O(4) quantum rotors on the square bilayer

Each site of the infinite square bilayer (one layer directly above the other) has a unit vector n with 4 components, whose squared angular momentum L² has levels l(l + 2). A site has 4 in-plane bonds and 1 interlayer bond.
H = ½ Σ L_i² − 8 Σ_in-plane n_i·n_j − 2 Σ_interlayer n_i·n_j.
Bound the ground-state energy per site, e.

Bounds are rounded outwards (lower ones down, upper ones up). Gaps come from the printed bounds.

Write the coupling as −17n·γn, where the matrix γ has 4/17 on in-plane bonds and 1/17 on interlayer bonds. Then −1 ≤ γ ≤ 1, and dropping L² gives e ≥ −17. Next give each bond the share |γ_ij| of its ends' kinetic energy. Its ground state is rotation invariant, and there it is |γ_ij| times the pendulum L² − 34 cos θ, with cos θ = n_i·n_j, which is tridiagonal on the zonal harmonics C_l, since cos θ C_l = ((l + 2)C_(l+1) + l C_(l−1))/(2l + 2). Its off-diagonal entries are negative, so putting any positive numbers in place of the C_l bounds it by the least ratio of a row's value to its C_l. Successive ratios C_l/C_(l−1) = 0.674, 0.524, 0.412, 0.329, 0.271, 0.283, 1, 1, … give at least −22.98. The shares add up to ½ per site, so e ≥ −11.490.

Completing a square gives L_i² ≥ div F_i − F_i² for any tangent field F_i. For a matrix B = b(γ), let F_i be the part of (Bn)_i tangent to the sphere, and s = n_i·(Bn)_i. Then L_i² ≥ 3(B_ii − s) + s² − (Bn)_i², and s² − 3s ≥ −9/4. What is left of H is a quadratic form in unit vectors, which its extreme eigenvalue bounds, so
e ≥ (3/2) tr b − 9/8 − ½ max(b² + 34γ),
with the trace taken per site and the maximum over −1 ≤ γ ≤ 1. Closed walks, with steps u = 4/17 and v = 1/17, give tr γ² = 4u² + v² = 65/289, tr γ⁴ = 36u⁴ + 24u²v² + v⁴ ≈ 0.115 and tr γ⁶ = 400u⁶ + 540u⁴v² + 60u²v⁴ + v⁶ ≈ 0.0736, while tr γ = tr γ³ = tr γ⁵ = 0.
b = 4.57 − 3.72γ has tr b = 4.57 and b² + 34γ = 20.8849 − 0.0008γ + 13.8384γ² ≤ 34.725, so e ≥ −11.633.
b = 5.77 − 3.51γ − 1.93γ² has tr b ≈ 5.33592 and b² + 34γ = 33.2929 − 6.5054γ − 9.9521γ² + 13.5486γ³ + 3.7249γ⁴ ≤ 34.109, so e ≥ −10.176.
b = 5.83 − 2.91γ − 1.61γ² − 1.11γ³ has tr b ≈ 5.46789 and b² + 34γ = 33.9889 + 0.0694γ − 10.3045γ² − 3.5724γ³ + 9.0523γ⁴ + 3.5742γ⁵ + 1.2321γ⁶ ≤ 34.04, so e ≥ −9.944.
The spherical model's b = √(34 − 34γ) has tr b ≥ 5.6202 by Gauss quadrature, so e ≥ −9.695, which is the spin-wave energy less 9/8.

From above, independent rotors with |ψ|² = exp(κ cos θ) have ⟨cos θ⟩ = m(κ) = I₂(κ)/I₁(κ) and energy (3/8)κm − 17m². At κ = 11, m = 0.86706 and e ≤ −9.203. If |ψ|² is the distribution of the directions of correlated Gaussian vectors, the bound is only −7.893.

The table collects the lower bounds, by the degree of b. Gaps to −9.203 are relative to the best trial state's zero-point energy, −9.203 + 17 = 7.797.
method | e ≥ | gap | seconds
single bonds | −11.490 | 29% | –
degree 1 | −11.633 | 31% | 0.003
degree 2 | −10.176 | 12% | 0.003
degree 3 | −9.944 | 9.5% | 0.003
degree 5 | −9.770 | 7.3% | 0.01
degree 8 | −9.715 | 6.6% | 0.05
square root | −9.695 | 6.3% | 0.08
So −9.695 ≤ e ≤ −9.203. Second-order perturbation theory gives −(2 × 64 + 1/2 × 4)/12 ≈ −10.833, below the proved floor. Spin waves give −17 + 3/2 × 5.620 ≈ −8.57, above a trial state.

With the coupling scaled, and the better lower bound's gap relative to the size of the upper bound:
factor | e ≥ (bonds) | e ≥ (square root) | e ≤ | state | gap
1/8 | −0.611 | −0.270 | −0.140 | Gaussian | 93%
1/4 | −1.829 | −1.160 | −0.865 | product | 34%
1/2 | −4.80 | −3.67 | −3.28 | product | 12%
2 | −25.95 | −23.21 | −22.57 | product | 2.8%
4 | −56.32 | −52.27 | −51.45 | product | 1.6%
16 | −248.19 | −239.41 | −237.95 | product | 0.61%